# Bounds from the two-particle reduced Hamiltonian: 8 electrons in 6 orbitals of the cation CCO[NH3+]

The cation C₂H₈NO⁺ (SMILES CCO[NH3+], with its heavy atoms numbered from the left). Bond lengths in Å: C2–O 1.44; O–N 1.41. We keep 8 electrons in 6 localized RHF/6-31G orbitals, and freeze the other 26. Filled in the mean field: 1 = σ(C2–O), 2 = σ(O–N), 3 = sp(O), 4 = p(O). Empty: 5 = σ*(O–N), 6 = σ*(C2–O). Only the repulsion integrals that round to at least 30 millihartree in size are kept, and the mean field of the others is included in h.

H = Σ h_pq E_pq + ½ Σ (pq|rs) (E_pq E_rs − δ_qr E_ps), where E_pq = a†_p↑ a_q↑ + a†_p↓ a_q↓. It is defined by these rounded integrals, in units of 10 millihartree, with h_pq = h_qp and (pq|rs) = (qp|rs) = (rs|pq). Any others are zero.
h11 = −545, h22 = −503, h33 = −555, h44 = −529, h55 = −446, h66 = −364, h12 = −22, h13 = −35, h15 = −1, h16 = 101, h23 = −24, h25 = −97, h26 = −8, h35 = −7, h36 = 4, h56 = −1
(11|11) = 83, (11|22) = 51, (11|33) = 59, (11|44) = 66, (11|55) = 56, (11|66) = 66, (22|22) = 73, (22|33) = 54, (22|44) = 56, (22|55) = 70, (22|66) = 41, (33|33) = 91, (33|44) = 74, (33|55) = 61, (33|66) = 48, (44|44) = 79, (44|55) = 61, (44|66) = 52, (55|55) = 72, (55|66) = 44, (66|66) = 64
(12|12) = 3, (13|13) = 3, (14|14) = 7, (15|15) = 4, (16|16) = 16, (23|23) = 4, (24|24) = 3, (25|25) = 21, (34|34) = 11, (35|35) = 6, (36|36) = 3, (45|45) = 3
(11|13) = 4, (11|16) = −13, (11|25) = 16, (11|35) = −3, (11|36) = −4, (22|12) = 5, (22|15) = 4, (22|16) = −12, (22|23) = 4, (22|35) = 6, (33|15) = −3, (33|16) = −17, (33|25) = 19, (33|26) = 4, (33|36) = 4, (33|56) = 5, (44|13) = 4, (44|16) = −18, (44|25) = 18, (55|12) = 3, (55|16) = −15, (55|23) = 3, (55|25) = 5, (55|35) = 5, (66|25) = 12, (66|36) = −4
(12|15) = 3, (14|34) = 5, (14|46) = −3, (16|25) = −7, (23|35) = 4, (24|34) = 3, (24|45) = 3, (35|36) = 3

Proved bounds are rounded outwards, and the gaps between them come from the printed numbers. Means, estimates and other approximate numbers below are rounded one at a time, so a list of them can miss its exact total in the last digit, and one that shows as zero may just be small. The bounds and gains that are used to compare choices come from unrounded coefficients, so a proof with rounded ones can differ from them. Choices that are combined are tuned again together, so their gains do not simply add.

The aim is to bound the lowest energy E of 8 electrons from below, with a proof that diagonalizes only a two-particle matrix.

## A trial state

H is small enough to diagonalize numerically, so we use the ground state and its energy to choose a short trial state, allowing up to nine configurations and 36 determinants in all. For an upper bound, mix these configurations, where |↑2220↓⟩ means a†_1↑ a†_2↑ a†_2↓ a†_3↑ a†_3↓ a†_4↑ a†_4↓ a†_6↓ acting on the vacuum, and so on:
φ1 = |222200⟩
φ2 = |202220⟩
φ3 = |022202⟩
φ4 = |↑↑22↓↓⟩ − |↑↓22↑↓⟩ − |↓↑22↓↑⟩ + |↓↓22↑↑⟩
φ5 = |↑2220↓⟩ − |↓2220↑⟩
φ6 = |220220⟩
φ7 = |2↑↓220⟩ − |2↓↑220⟩
φ8 = |2202↑↓⟩ − |2202↓↑⟩
φ9 = |2↑22↓0⟩ − |2↓22↑0⟩
The determinant |222200⟩ has the energy −2·545 − 2·503 − 2·555 − 2·529 + 83 + 73 + 91 + 79 + 4·51 + 4·59 + 4·66 + 4·54 + 4·56 + 4·74 − 2·3 − 2·3 − 2·7 − 2·4 − 2·3 − 2·11 = −2560. By the Slater–Condon rules, the lower triangle of ⟨φi|H + 2560|φj⟩ is
φ1: 0
φ2: 21, 175
φ3: 16, 0, 223
φ4: −28, −28, −28, 898
φ5: −6, 0, 20, −14, 240
φ6: 6, 4, 0, 0, 0, 179
φ7: 0, −42, 0, 0, 0, −34, 306
φ8: 6, 0, 0, 0, 0, −2, 0, 378
φ9: −2, 8, 0, −24, −28, −8, 4, 0, 212
Take ψ = 100 φ1 − 12 φ2 − 7 φ3 + 3 φ4 + 3 φ5 − 3 φ6 − 2 φ7 − 2 φ8 + 2 φ9. Then ⟨ψ|H + 2560|ψ⟩ = −49440 and ⟨ψ|ψ⟩ = 10280, so E ≤ −2560 − 49440/10280 ≤ −2564.80.

## Putting every pair in the lowest pair state

Each of N particles belongs to N − 1 pairs, so H is the sum over all pairs of M/(N − 1), where M = h(1) + h(2) + (N − 1) v(1, 2) is Coleman's reduced Hamiltonian for two particles, and v is the repulsion. If M's lowest eigenvalue is m, then M − m is a sum of projectors on pair states, each of which contributes the square of an operator that removes a pair. There are N(N − 1)/2 pairs, so E ≥ N m/2.

Write s12 for the singlet pair state of orbitals 1 and 2, t12 for their triplets, and so on. The diagonal of M is 2 h_pp + (N − 1)(pp|pp) for s_pp, and h_pp + h_qq + (N − 1)((pp|qq) ± (pq|pq)) for s_pq and t_pq. All eigenvalues below include the off-diagonal elements too, and were bounded in exact arithmetic.

With N = 8 electrons, the diagonal is
s11 −509, s12 −670, s13 −666, s14 −563, s15 −571, s16 −335, s22 −495, s23 −652, s24 −619, s25 −312, s26 −580, s33 −473, s34 −489, s35 −532, s36 −562, s44 −505, s45 −527, s46 −529, s55 −388, s56 −502, s66 −280
t12 −712, t13 −708, t14 −661, t15 −627, t16 −559, t23 −708, t24 −661, t25 −606, t26 −580, t34 −643, t35 −616, t36 −604, t45 −569, t46 −529, t56 −502
Its lowest singlet and triplet eigenvalues are at least −759.67 and −765.78, so E ≥ −4·765.78 = −3063.12.

The same can be done with the 4 holes. The completely filled state has the energy −2154. Holes repel each other as electrons do, and their one-particle matrix is minus the Fock matrix of that state, h′_pq = −h_pq − Σ_r (2 (pq|rr) − (pr|rq)):
h′11 = −101, h′22 = −83, h′33 = −101, h′44 = −144, h′55 = −176, h′66 = −183, h′12 = 11, h′13 = 28, h′15 = −1, h′16 = 33, h′23 = 17, h′25 = −28, h′35 = −4, h′36 = 4, h′56 = −6

With N = 4 holes, the diagonal is
s11 47, s12 −22, s13 −16, s14 −26, s15 −97, s16 −38, s22 53, s23 −10, s24 −50, s25 14, s26 −143, s33 71, s34 10, s35 −76, s36 −131, s44 −51, s45 −128, s46 −171, s55 −136, s56 −227, s66 −174
t12 −40, t13 −34, t14 −68, t15 −121, t16 −134, t23 −34, t24 −68, t25 −112, t26 −143, t34 −56, t35 −112, t36 −149, t45 −146, t46 −171, t56 −227
Its lowest singlet and triplet eigenvalues are at least −235.7 and −231.46, so E ≥ −2154 − 2·235.7 = −2625.4.

Holes do better, so go on with holes. The bound is still about 60.6 below the upper bound.

## Limits on how the pairs can be distributed

From now on let s12 and t12 also stand for the mean numbers of hole pairs in those states, and n1 for the mean number of holes in orbital 1. Counting pairs gives 3 n1 = 2 s11 + Σ_q (s1q + t1q), over q ≠ 1. The bound lets all 6 pairs sit in one state, which fermions can't do. None of these quantities can be negative:
- 3 − Σ s, summed over all singlet states, which is half the excess of the total spin squared over its least value.
- 1 − n_p + s_pp, 2 − n_p − n_q + 2 s_pq and 6 − 3 n_p − 3 n_q + 2 t_pq, from squaring the operators that add a pair of holes (the D condition).
- n_p − 2 s_pp, n_p + s_pq − t_pq and 3 n_p − 3 s_pq − t_pq, from squaring the operators that flip a spin in p, or move a particle from p to q without or with a spin matrix (the G condition).
Subtracting any positive multiples of them from H only lowers it, and changes only the diagonal of M and a constant. Subtracting x s_pq or x t_pq lowers that element by 3x, and subtracting x n_p lowers each element by x for each of its particles in p.

Optimizing all 103 quantities together shows that they could raise the bound to about −2598.71 (computed, not proved), and we look for a short proof that comes close to that. We add a few quantities at a time, and stop when the rest would close little of the gap to the upper bound.

## Round 1

The bound so far would be reached by about these numbers of pairs, after sharing out any under 0.1 among the rest:
s55 = 0.11, s56 = 5.47, s66 = 0.42
They imply n ≈ (0.00, 0.00, 0.00, 0.00, 1.90, 2.10), against (0.01, 0.03, 0.00, 0.00, 1.96, 1.98) in ψ. That puts more than two holes in orbital 6. By itself a quantity can help only if it is negative for these numbers, and it can be used most heavily if it is nearly zero in ψ. Each table has a selection of the quantities not yet subtracted. Of those that are clearly negative, it has up to seven that are most negative compared with their effect on M, and any with Σ s. Of those that are clearly positive, it has the one that is smallest in ψ. The last column is what each quantity would add alone, with the best multiples (computed, not proved).

| quantity | for these numbers | in ψ | gain |
| --- | --- | --- | --- |
| 3 − Σ s | −3.00 | 0.00 | 4.2 |
| 1 − n5 + s55 | −0.79 | 0.02 | 10.3 |
| 1 − n6 + s66 | −0.68 | 0.00 | 4.4 |
| 6 − 3 n1 − 3 n6 + 2 t16 | −0.31 | 0.00 | 0.6 |
| 2 − n5 − n6 + 2 s56 | 8.94 | 0.00 | 0.0 |
| 6 − 3 n5 − 3 n6 + 2 t56 | −6.00 | 0.01 | 4.1 |
| 3 n5 − 3 s56 − t56 | −10.72 | 0.04 | 8.4 |
| 3 n6 − 3 s56 − t56 | −10.10 | 0.10 | 8.4 |

Optimizing these together, and leaving out those that add little, leads us to subtract
6.8(3 − Σ s) + 19.5(1 − n5 + s55) + 21.3(1 − n6 + s66) + 6.6(6 − 3 n1 − 3 n6 + 2 t16)

This leaves the constant 100.8 to pay, and the diagonal of M becomes
s11 107, s12 18.2, s13 24.2, s14 14.2, s15 −37.3, s16 43.3, s22 73.4, s23 10.4, s24 −29.6, s25 53.9, s26 −81.5, s33 91.4, s34 30.4, s35 −36.1, s36 −69.5, s44 −30.6, s45 −88.1, s46 −109.5, s55 −135.1, s56 −146, s66 −135.3
t12 −20.2, t13 −14.2, t14 −48.2, t15 −81.7, t16 −112.7, t23 −34, t24 −68, t25 −92.5, t26 −101.9, t34 −56, t35 −92.5, t36 −107.9, t45 −126.5, t46 −129.9, t56 −166.4
Its lowest singlet and triplet eigenvalues are at least −172.16 and −172.16, so E ≥ −2154 − 2·172.16 − 100.8 = −2599.12.

## Where the slack is

As we saw, all the quantities together give about −2598.71. They only change the diagonal of M. The full D, Q and G conditions, whose squares also mix different orbitals, would give about −2565.51 with the same limit on the spin (both computed, not proved).

The lower bound is at most 34.32 below the upper bound. Evaluating each nonnegative part in ψ shows where that slack lies.

| part | slack |
| --- | --- |
| 6.8(3 − Σ s) | 0.00 |
| 19.5(1 − n5 + s55) | 0.31 |
| 21.3(1 − n6 + s66) | 0.10 |
| 6.6(6 − 3 n1 − 3 n6 + 2 t16) | 0.02 |
| the pairs above the lowest eigenvalue of M | 33.89 |

## Result

So −2599.12 ≤ E ≤ −2564.80 is proved for this Hamiltonian. The window is 34.32 wide (about 343 millihartree). Diagonalizing in floating point gives E ≈ −2565.32, which isn't part of the proof.

# The same method for 8 electrons in 6 orbitals of the cation CCO[NH3+] with its O–N bond stretched to 1.85 Å

The cation C₂H₈NO⁺ (SMILES CCO[NH3+], with its heavy atoms numbered from the left), with its O–N bond stretched from 1.41 to 1.85 Å. Bond lengths in Å: C2–O 1.44. We keep 8 electrons in 6 localized RHF/6-31G orbitals, and freeze the other 26. Filled in the mean field: 1 = σ(C2–O), 2 = σ(O–N), 3 = sp(O), 4 = p(O). Empty: 5 = σ*(O–N), 6 = σ*(C2–O). Only the repulsion integrals that round to at least 30 millihartree in size are kept, and the mean field of the others is included in h.

H = Σ h_pq E_pq + ½ Σ (pq|rs) (E_pq E_rs − δ_qr E_ps), where E_pq = a†_p↑ a_q↑ + a†_p↓ a_q↓. It is defined by these rounded integrals, in units of 10 millihartree, with h_pq = h_qp and (pq|rs) = (qp|rs) = (rs|pq). Any others are zero.
h11 = −528, h22 = −397, h33 = −550, h44 = −514, h55 = −446, h66 = −348, h12 = −6, h13 = −40, h16 = 95, h23 = −16, h25 = −95, h35 = −10, h36 = 3, h56 = 1
(11|11) = 83, (11|22) = 41, (11|33) = 59, (11|44) = 67, (11|55) = 56, (11|66) = 65, (22|22) = 60, (22|33) = 45, (22|44) = 44, (22|55) = 54, (22|66) = 33, (33|33) = 91, (33|44) = 76, (33|55) = 63, (33|66) = 47, (44|44) = 80, (44|55) = 61, (44|66) = 51, (55|55) = 64, (55|66) = 44, (66|66) = 64
(13|13) = 3, (14|14) = 6, (15|15) = 4, (16|16) = 17, (23|23) = 3, (25|25) = 18, (34|34) = 12, (35|35) = 9, (36|36) = 3, (45|45) = 3
(11|13) = 5, (11|16) = −13, (11|25) = 17, (11|36) = −5, (22|16) = −8, (22|23) = 3, (22|25) = −7, (22|35) = 5, (33|16) = −17, (33|25) = 20, (33|36) = 6, (33|56) = 3, (44|13) = 4, (44|16) = −18, (44|25) = 18, (55|13) = 3, (55|16) = −14, (55|25) = 8, (55|35) = 3, (66|25) = 12, (66|36) = −4
(12|15) = 3, (14|34) = 5, (14|46) = −3, (15|35) = 3, (15|56) = −3, (16|25) = −6, (23|35) = 5

The aim is to bound the lowest energy E of 8 electrons from below, with a proof that diagonalizes only a two-particle matrix.

## A trial state

H is small enough to diagonalize numerically, so we use the ground state and its energy to choose a short trial state, allowing up to nine configurations and 36 determinants in all. For an upper bound, mix these configurations, where |2↑↓220⟩ means a†_1↑ a†_1↓ a†_2↑ a†_3↓ a†_4↑ a†_4↓ a†_5↑ a†_5↓ acting on the vacuum, and so on:
φ1 = |222200⟩
φ2 = |202220⟩
φ3 = |022202⟩
φ4 = |220220⟩
φ5 = |↑↑22↓↓⟩ − |↑↓22↑↓⟩ − |↓↑22↓↑⟩ + |↓↓22↑↑⟩
φ6 = |2↑↓220⟩ − |2↓↑220⟩
φ7 = |2↑22↓0⟩ − |2↓22↑0⟩
φ8 = |↑2220↓⟩ − |↓2220↑⟩
φ9 = |002222⟩
The determinant |222200⟩ has the energy −2·528 − 2·397 − 2·550 − 2·514 + 83 + 60 + 91 + 80 + 4·41 + 4·59 + 4·67 + 4·45 + 4·44 + 4·76 − 2·3 − 2·6 − 2·3 − 2·12 = −2384. By the Slater–Condon rules, the lower triangle of ⟨φi|H + 2384|φj⟩ is
φ1: 0
φ2: 18, 80
φ3: 17, 0, 209
φ4: 9, 3, 0, 131
φ5: −24, −24, −24, 0, 644
φ6: 0, −32, 0, −26, 0, 156
φ7: 0, 30, 0, −10, −22, 4, 100
φ8: −2, 0, 24, 0, −14, 0, −24, 226
φ9: 0, 17, 18, 0, −24, 0, 0, 0, 281
Take ψ = 100 φ1 − 25 φ2 − 8 φ3 − 7 φ4 + 3 φ5 − 6 φ6 + 7 φ7 + 3 φ8 + 2 φ9. Then ⟨ψ|H + 2384|ψ⟩ = −77873 and ⟨ψ|ψ⟩ = 10966, so E ≤ −2384 − 77873/10966 ≤ −2391.10.

## Putting every pair in the lowest pair state

All eigenvalues below include the off-diagonal elements too, and were bounded in exact arithmetic.

With N = 8 electrons, the diagonal is
s11 −475, s12 −638, s13 −644, s14 −531, s15 −554, s16 −302, s22 −374, s23 −611, s24 −603, s25 −339, s26 −514, s33 −463, s34 −448, s35 −492, s36 −548, s44 −468, s45 −512, s46 −505, s55 −444, s56 −486, s66 −248
t12 −638, t13 −686, t14 −615, t15 −610, t16 −540, t23 −653, t24 −603, t25 −591, t26 −514, t34 −616, t35 −618, t36 −590, t45 −554, t46 −505, t56 −486
Its lowest singlet and triplet eigenvalues are at least −716.34 and −703.69, so E ≥ −4·716.34 = −2865.36.

The same can be done with the 4 holes. The completely filled state has the energy −2056. Holes repel each other as electrons do, and their one-particle matrix is minus the Fock matrix of that state, h′_pq = −h_pq − Σ_r (2 (pq|rr) − (pr|rq)):
h′11 = −101, h′22 = −76, h′33 = −91, h′44 = −143, h′55 = −140, h′66 = −176, h′12 = 6, h′13 = 29, h′16 = 26, h′23 = 13, h′25 = −32, h′35 = −3, h′36 = 5, h′56 = −7

With N = 4 holes, the diagonal is
s11 47, s12 −54, s13 −6, s14 −25, s15 −61, s16 −31, s22 28, s23 −23, s24 −87, s25 0, s26 −153, s33 91, s34 30, s35 −15, s36 −117, s44 −46, s45 −91, s46 −166, s55 −88, s56 −184, s66 −160
t12 −54, t13 −24, t14 −61, t15 −85, t16 −133, t23 −41, t24 −87, t25 −108, t26 −153, t34 −42, t35 −69, t36 −135, t45 −109, t46 −166, t56 −184
Its lowest singlet and triplet eigenvalues are at least −200.47 and −187.96, so E ≥ −2056 − 2·200.47 = −2456.94.

Holes do better, so go on with holes. The bound is still about 65.8 below the upper bound.

## Limits on how the pairs can be distributed

From now on let s12 and t12 also stand for the mean numbers of hole pairs in those states, and n1 for the mean number of holes in orbital 1. Counting pairs gives 3 n1 = 2 s11 + Σ_q (s1q + t1q), over q ≠ 1. None of these quantities can be negative:
- 3 − Σ s, summed over all singlet states, which is half the excess of the total spin squared over its least value.
- 1 − n_p + s_pp, 2 − n_p − n_q + 2 s_pq and 6 − 3 n_p − 3 n_q + 2 t_pq, from squaring the operators that add a pair of holes (the D condition).
- n_p − 2 s_pp, n_p + s_pq − t_pq and 3 n_p − 3 s_pq − t_pq, from squaring the operators that flip a spin in p, or move a particle from p to q without or with a spin matrix (the G condition).
Subtracting x s_pq or x t_pq lowers that element by 3x, and subtracting x n_p lowers each element by x for each of its particles in p.

Optimizing all 103 quantities together shows that they could raise the bound to about −2423.85 (computed, not proved), and we look for a short proof that comes close to that.

## Round 1

The bound so far would be reached by about these numbers of pairs, after sharing out any under 0.1 among the rest:
s11 = 0.15, s16 = 0.16, s36 = 0.26, s56 = 3.33, s66 = 2.1
They imply n ≈ (0.15, 0.00, 0.09, 0.00, 1.11, 2.65), against (0.02, 0.13, 0.02, 0.00, 1.85, 1.98) in ψ. That puts more than two holes in orbital 6. The last column is what each quantity would add alone, with the best multiples (computed, not proved).

| quantity | for these numbers | in ψ | gain |
| --- | --- | --- | --- |
| 3 − Σ s | −3.00 | 0.00 | 12.5 |
| n6 − 2 s66 | −1.55 | 0.00 | 1.5 |
| 6 − 3 n1 − 3 n6 + 2 t16 | −2.41 | 0.00 | 8.4 |
| 6 − 3 n3 − 3 n6 + 2 t36 | −2.21 | 0.05 | 6.4 |
| n3 + s36 − t36 | 0.35 | 0.00 | 0.0 |
| 6 − 3 n5 − 3 n6 + 2 t56 | −5.28 | 0.01 | 11.5 |
| 3 n5 − 3 s56 − t56 | −6.66 | 0.04 | 17.9 |
| 3 n6 − 3 s56 − t56 | −2.04 | 0.44 | 0.3 |

Optimizing these together, and leaving out those that add little, leads us to subtract
2.9(6 − 3 n1 − 3 n6 + 2 t16) + 3.8(3 n5 − 3 s56 − t56)

This leaves the constant 17.4 to pay, and the diagonal of M becomes
s11 64.4, s12 −45.3, s13 2.7, s14 −16.3, s15 −63.7, s16 −13.6, s22 28, s23 −23, s24 −87, s25 −11.4, s26 −144.3, s33 91, s34 30, s35 −26.4, s36 −108.3, s44 −46, s45 −102.4, s46 −157.3, s55 −110.8, s56 −152.5, s66 −142.6
t12 −45.3, t13 −15.3, t14 −52.3, t15 −87.7, t16 −133, t23 −41, t24 −87, t25 −119.4, t26 −144.3, t34 −42, t35 −80.4, t36 −126.3, t45 −120.4, t46 −157.3, t56 −175.3
Its lowest singlet and triplet eigenvalues are at least −179.34 and −179.4, so E ≥ −2056 − 2·179.4 − 17.4 = −2432.2.

## Round 2

The bound so far would be reached by about these numbers of pairs, after sharing out any under 0.1 among the rest:
t36 = 0.11, t56 = 5.89
They imply n ≈ (0.00, 0.00, 0.04, 0.00, 1.96, 2.00).

| quantity | for these numbers | in ψ | gain |
| --- | --- | --- | --- |
| 3 − Σ s | 3.00 | 0.00 | 0.0 |
| 1 − n5 + s55 | −0.96 | 0.07 | 6.1 |
| 1 − n6 + s66 | −1.00 | 0.01 | 7.6 |
| n3 + s36 − t36 | −0.07 | 0.00 | 0.1 |
| 2 − n5 − n6 + 2 s56 | −1.96 | 0.00 | 7.5 |
| n5 + s56 − t56 | −3.93 | 0.01 | 8.0 |
| n6 + s56 − t56 | −3.89 | 0.15 | 7.1 |

Optimizing these together with the ones subtracted earlier, and leaving out those that add little, leads us to subtract, in all,
4.9(6 − 3 n1 − 3 n6 + 2 t16) + 2.3(n5 + s56 − t56) + 6.9(3 n5 − 3 s56 − t56)

This leaves the constant 29.4 to pay, and the diagonal of M becomes
s11 76.4, s12 −39.3, s13 8.7, s14 −10.3, s15 −69.3, s16 −1.6, s22 28, s23 −23, s24 −87, s25 −23, s26 −138.3, s33 91, s34 30, s35 −38, s36 −102.3, s44 −46, s45 −114, s46 −151.3, s55 −134, s56 −137.1, s66 −130.6
t12 −39.3, t13 −9.3, t14 −46.3, t15 −93.3, t16 −133, t23 −41, t24 −87, t25 −131, t26 −138.3, t34 −42, t35 −92, t36 −120.3, t45 −132, t46 −151.3, t56 −164.7
Its lowest singlet and triplet eigenvalues are at least −169.47 and −169.47, so E ≥ −2056 − 2·169.47 − 29.4 = −2424.34.

## Where the slack is

As we saw, all the quantities together give about −2423.85. They only change the diagonal of M. The full D, Q and G conditions, whose squares also mix different orbitals, would give about −2392.09 with the same limit on the spin (both computed, not proved).

The lower bound is at most 33.24 below the upper bound.

| part | slack |
| --- | --- |
| 4.9(6 − 3 n1 − 3 n6 + 2 t16) | 0.00 |
| 2.3(n5 + s56 − t56) | 0.03 |
| 6.9(3 n5 − 3 s56 − t56) | 0.31 |
| the pairs above the lowest eigenvalue of M | 32.89 |
| rounding of the total and of the rows above | 0.01 |

## Result

So −2424.34 ≤ E ≤ −2391.10 is proved for this Hamiltonian. The window is 33.24 wide (about 332 millihartree). Diagonalizing in floating point gives E ≈ −2391.70, which isn't part of the proof.

# The same method for 8 electrons in 6 orbitals of the cation CCO[NH3+] with its O–N bond stretched to 2.55 Å

The cation C₂H₈NO⁺ (SMILES CCO[NH3+], with its heavy atoms numbered from the left), with its O–N bond stretched from 1.41 to 2.55 Å. Bond lengths in Å: C2–O 1.44. We keep 8 electrons in 6 localized RHF/6-31G orbitals, and freeze the other 26. Filled in the mean field: 1 = σ(C2–O), 2 = σ(O–N), 3 = sp(O), 4 = p(O). Empty: 5 = σ*(O–N), 6 = σ*(C2–O). Only the repulsion integrals that round to at least 20 millihartree in size are kept, and the mean field of the others is included in h.

H = Σ h_pq E_pq + ½ Σ (pq|rs) (E_pq E_rs − δ_qr E_ps), where E_pq = a†_p↑ a_q↑ + a†_p↓ a_q↓. It is defined by these rounded integrals, in units of 10 millihartree, with h_pq = h_qp and (pq|rs) = (qp|rs) = (rs|pq). Any others are zero.
h11 = −511, h22 = −301, h33 = −536, h44 = −497, h55 = −450, h66 = −330, h12 = −1, h13 = −37, h16 = 86, h23 = −4, h25 = −67, h35 = −6, h36 = −1, h56 = 4
(11|11) = 84, (11|22) = 27, (11|33) = 60, (11|44) = 68, (11|55) = 60, (11|66) = 65, (22|22) = 62, (22|33) = 30, (22|44) = 29, (22|55) = 35, (22|66) = 23, (33|33) = 91, (33|44) = 77, (33|55) = 67, (33|66) = 47, (44|44) = 82, (44|55) = 65, (44|66) = 51, (55|55) = 64, (55|66) = 47, (66|66) = 64
(13|13) = 3, (14|14) = 6, (15|15) = 5, (16|16) = 17, (25|25) = 10, (34|34) = 13, (35|35) = 11, (36|36) = 3, (45|45) = 3, (46|46) = 2, (56|56) = 2
(11|13) = 5, (11|16) = −13, (11|25) = 13, (11|36) = −5, (22|16) = −4, (22|25) = −12, (22|35) = 3, (33|13) = −2, (33|16) = −18, (33|25) = 15, (33|36) = 6, (44|13) = 4, (44|16) = −18, (44|25) = 14, (55|13) = 3, (55|16) = −15, (55|25) = 11, (66|13) = 2, (66|25) = 10, (66|36) = −5
(12|15) = 2, (13|16) = −2, (13|36) = −3, (14|34) = 5, (14|46) = −3, (15|35) = 4, (15|56) = −3, (16|25) = −4, (23|35) = 4, (34|46) = −2, (35|56) = −2

The aim is to bound the lowest energy E of 8 electrons from below, with a proof that diagonalizes only a two-particle matrix.

## A trial state

H is small enough to diagonalize numerically, so we use the ground state and its energy to choose a short trial state, allowing up to nine configurations and 36 determinants in all. For an upper bound, mix these configurations, where |222↑↑0⟩ means a†_1↑ a†_1↓ a†_2↑ a†_2↓ a†_3↑ a†_3↓ a†_4↑ a†_5↑ acting on the vacuum, and so on:
φ1 = |222↑↑0⟩
φ2 = |022↑↑2⟩
φ3 = |2↑2↑20⟩
φ4 = |↑↑2↑2↓⟩ − |↓↑2↑2↑⟩
φ5 = |↑22↑↑↓⟩ − |↑22↑↓↑⟩ − |↑22↓↑↑⟩ + |↓22↑↑↑⟩
φ6 = |222↑0↑⟩
φ7 = |0↑2↑22⟩
φ8 = 2|22↑↑↑↓⟩ − |22↑↑↓↑⟩ − |22↑↓↑↑⟩
φ9 = |2↑2↑↑↓⟩ − |2↑2↑↓↑⟩
The determinant |222↑↑0⟩ has the energy −2·511 − 2·301 − 2·536 − 497 − 450 + 84 + 62 + 91 + 4·27 + 4·60 + 2·68 + 2·60 + 4·30 + 2·29 + 2·35 + 2·77 + 2·67 + 65 − 2·3 − 6 − 5 − 10 − 13 − 11 − 3 = −2255. By the Slater–Condon rules, the lower triangle of ⟨φi|H + 2255|φj⟩ is
φ1: 0
φ2: 17, 221
φ3: −4, 0, 13
φ4: −8, −8, −15, 248
φ5: −12, 12, 0, 4, 368
φ6: 4, 0, 0, 0, 0, 59
φ7: 0, −8, 17, 11, 0, 0, 219
φ8: −10, 4, 0, 0, 118, 0, 0, 618
φ9: 0, 0, 8, 0, 2, −5, 0, 12, 127
Take ψ = 100 φ1 − 8 φ2 + 32 φ3 + 5 φ4 + 3 φ5 − 7 φ6 − 3 φ7 + φ8 − 2 φ9. Then ⟨ψ|H + 2255|ψ⟩ = −41830 and ⟨ψ|ψ⟩ = 11246, so E ≤ −2255 − 41830/11246 ≤ −2258.71.

## Putting every pair in the lowest pair state

All eigenvalues below include the off-diagonal elements too, and were bounded in exact arithmetic.

With N = 8 electrons, the diagonal is
s11 −434, s12 −623, s13 −606, s14 −490, s15 −506, s16 −267, s22 −168, s23 −627, s24 −595, s25 −436, s26 −470, s33 −435, s34 −403, s35 −440, s36 −516, s44 −420, s45 −471, s46 −456, s55 −452, s56 −437, s66 −212
t12 −623, t13 −648, t14 −574, t15 −576, t16 −505, t23 −627, t24 −595, t25 −576, t26 −470, t34 −585, t35 −594, t36 −558, t45 −513, t46 −484, t56 −465
Its lowest singlet and triplet eigenvalues are at least −688.38 and −678.26, so E ≥ −4·688.38 = −2753.52.

The same can be done with the 4 holes. The completely filled state has the energy −1949. Holes repel each other as electrons do, and their one-particle matrix is minus the Fock matrix of that state, h′_pq = −h_pq − Σ_r (2 (pq|rr) − (pr|rq)):
h′11 = −102, h′22 = −39, h′33 = −87, h′44 = −141, h′55 = −131, h′66 = −176, h′12 = 1, h′13 = 25, h′16 = 28, h′23 = 4, h′25 = −30, h′36 = 4, h′56 = −4

With N = 4 holes, the diagonal is
s11 48, s12 −60, s13 0, s14 −21, s15 −38, s16 −32, s22 108, s23 −36, s24 −93, s25 −35, s26 −146, s33 99, s34 42, s35 16, s36 −113, s44 −36, s45 −68, s46 −158, s55 −70, s56 −160, s66 −160
t12 −60, t13 −18, t14 −57, t15 −68, t16 −134, t23 −36, t24 −93, t25 −95, t26 −146, t34 −36, t35 −50, t36 −131, t45 −86, t46 −170, t56 −172
Its lowest singlet and triplet eigenvalues are at least −193.78 and −175, so E ≥ −1949 − 2·193.78 = −2336.56.

Holes do better, so go on with holes. The bound is still about 77.9 below the upper bound.

## Limits on how the pairs can be distributed

From now on let s12 and t12 also stand for the mean numbers of hole pairs in those states, and n1 for the mean number of holes in orbital 1. Counting pairs gives 3 n1 = 2 s11 + Σ_q (s1q + t1q), over q ≠ 1. None of these quantities can be negative:
- 3 − Σ s, summed over all singlet states, which is half the excess of the total spin squared over its least value.
- 1 − n_p + s_pp, 2 − n_p − n_q + 2 s_pq and 6 − 3 n_p − 3 n_q + 2 t_pq, from squaring the operators that add a pair of holes (the D condition).
- n_p − 2 s_pp, n_p + s_pq − t_pq and 3 n_p − 3 s_pq − t_pq, from squaring the operators that flip a spin in p, or move a particle from p to q without or with a spin matrix (the G condition).
Subtracting x s_pq or x t_pq lowers that element by 3x, and subtracting x n_p lowers each element by x for each of its particles in p.

Optimizing all 103 quantities together shows that they could raise the bound to about −2288.30 (computed, not proved), and we look for a short proof that comes close to that.

## Round 1

The bound so far would be reached by about these numbers of pairs, after sharing out any under 0.1 among the rest:
s11 = 0.27, s16 = 0.5, s36 = 0.65, s56 = 0.15, s66 = 4.43
They imply n ≈ (0.35, 0.00, 0.22, 0.00, 0.05, 3.39), against (0.02, 0.10, 0.00, 1.00, 0.91, 1.97) in ψ. That puts more than two holes in orbital 6. The last column is what each quantity would add alone, with the best multiples (computed, not proved).

| quantity | for these numbers | in ψ | gain |
| --- | --- | --- | --- |
| 3 − Σ s | −3.00 | 1.00 | 18.8 |
| 1 − n4 + s44 | 1.00 | 0.00 | 0.0 |
| n6 − 2 s66 | −5.47 | 0.01 | 26.1 |
| 6 − 3 n1 − 3 n6 + 2 t16 | −5.20 | 0.02 | 32.3 |
| 6 − 3 n2 − 3 n6 + 2 t26 | −4.16 | 0.07 | 30.7 |
| 6 − 3 n3 − 3 n6 + 2 t36 | −4.81 | 0.08 | 31.8 |
| 6 − 3 n4 − 3 n6 + 2 t46 | −4.16 | 0.04 | 15.5 |
| 6 − 3 n5 − 3 n6 + 2 t56 | −4.31 | 0.04 | 15.0 |

Optimizing these together, and leaving out those that add little, leads us to subtract
4.3(6 − 3 n1 − 3 n6 + 2 t16) + 5.1(6 − 3 n2 − 3 n6 + 2 t26)

This leaves the constant 56.4 to pay, and the diagonal of M becomes
s11 73.8, s12 −31.8, s13 12.9, s14 −8.1, s15 −25.1, s16 9.1, s22 138.6, s23 −20.7, s24 −77.7, s25 −19.7, s26 −102.5, s33 99, s34 42, s35 16, s36 −84.8, s44 −36, s45 −68, s46 −129.8, s55 −70, s56 −131.8, s66 −103.6
t12 −31.8, t13 −5.1, t14 −44.1, t15 −55.1, t16 −118.7, t23 −20.7, t24 −77.7, t25 −79.7, t26 −133.1, t34 −36, t35 −50, t36 −102.8, t45 −86, t46 −141.8, t56 −143.8
Its lowest singlet and triplet eigenvalues are at least −147.35 and −147.41, so E ≥ −1949 − 2·147.41 − 56.4 = −2300.22.

## Round 2

The bound so far would be reached by about these numbers of pairs, after sharing out any under 0.1 among the rest:
s66 = 0.23, t16 = 0.17, t36 = 0.12, t56 = 5.48
They imply n ≈ (0.06, 0.00, 0.04, 0.00, 1.83, 2.08).

| quantity | for these numbers | in ψ | gain |
| --- | --- | --- | --- |
| 1 − n4 + s44 | 1.00 | 0.00 | 0.0 |
| 1 − n5 + s55 | −0.83 | 0.10 | 0.6 |
| 1 − n6 + s66 | −0.85 | 0.01 | 5.1 |
| 2 − n1 − n6 + 2 s16 | −0.13 | 0.01 | 0.2 |
| 6 − 3 n4 − 3 n6 + 2 t46 | −0.23 | 0.04 | 0.0 |
| 2 − n5 − n6 + 2 s56 | −1.90 | 0.02 | 1.0 |
| n5 + s56 − t56 | −3.65 | 0.02 | 1.4 |
| n6 + s56 − t56 | −3.40 | 1.08 | 0.8 |

Optimizing these together with the ones subtracted earlier, and leaving out those that add little, leads us to subtract, in all,
17.5(1 − n6 + s66) + 8.9(2 − n1 − n6 + 2 s16) + 9.9(6 − 3 n1 − 3 n6 + 2 t16) + 8.6(6 − 3 n2 − 3 n6 + 2 t26)

This leaves the constant 146.3 to pay, and the diagonal of M becomes
s11 125.2, s12 4.4, s13 38.6, s14 17.6, s15 0.6, s16 35.1, s22 159.6, s23 −10.2, s24 −67.2, s25 −9.2, s26 −38.3, s33 99, s34 42, s35 16, s36 −31.1, s44 −36, s45 −68, s46 −76.1, s55 −70, s56 −78.1, s66 −48.7
t12 4.4, t13 20.6, t14 −18.4, t15 −29.4, t16 −72.9, t23 −10.2, t24 −67.2, t25 −69.2, t26 −89.9, t34 −36, t35 −50, t36 −49.1, t45 −86, t46 −88.1, t56 −90.1
Its lowest singlet and triplet eigenvalues are at least −97.66 and −97.65, so E ≥ −1949 − 2·97.66 − 146.3 = −2290.62.

## Where the slack is

As we saw, all the quantities together give about −2288.30. They only change the diagonal of M. The full D, Q and G conditions, whose squares also mix different orbitals, would give about −2259.53 with the same limit on the spin (both computed, not proved).

The lower bound is at most 31.91 below the upper bound.

| part | slack |
| --- | --- |
| 17.5(1 − n6 + s66) | 0.11 |
| 8.9(2 − n1 − n6 + 2 s16) | 0.13 |
| 9.9(6 − 3 n1 − 3 n6 + 2 t16) | 0.23 |
| 8.6(6 − 3 n2 − 3 n6 + 2 t26) | 0.59 |
| the pairs above the lowest eigenvalue of M | 30.84 |
| rounding of the total and of the rows above | 0.01 |

## Result

So −2290.62 ≤ E ≤ −2258.71 is proved for this Hamiltonian. The window is 31.91 wide (about 319 millihartree). Diagonalizing in floating point gives E ≈ −2258.94, which isn't part of the proof.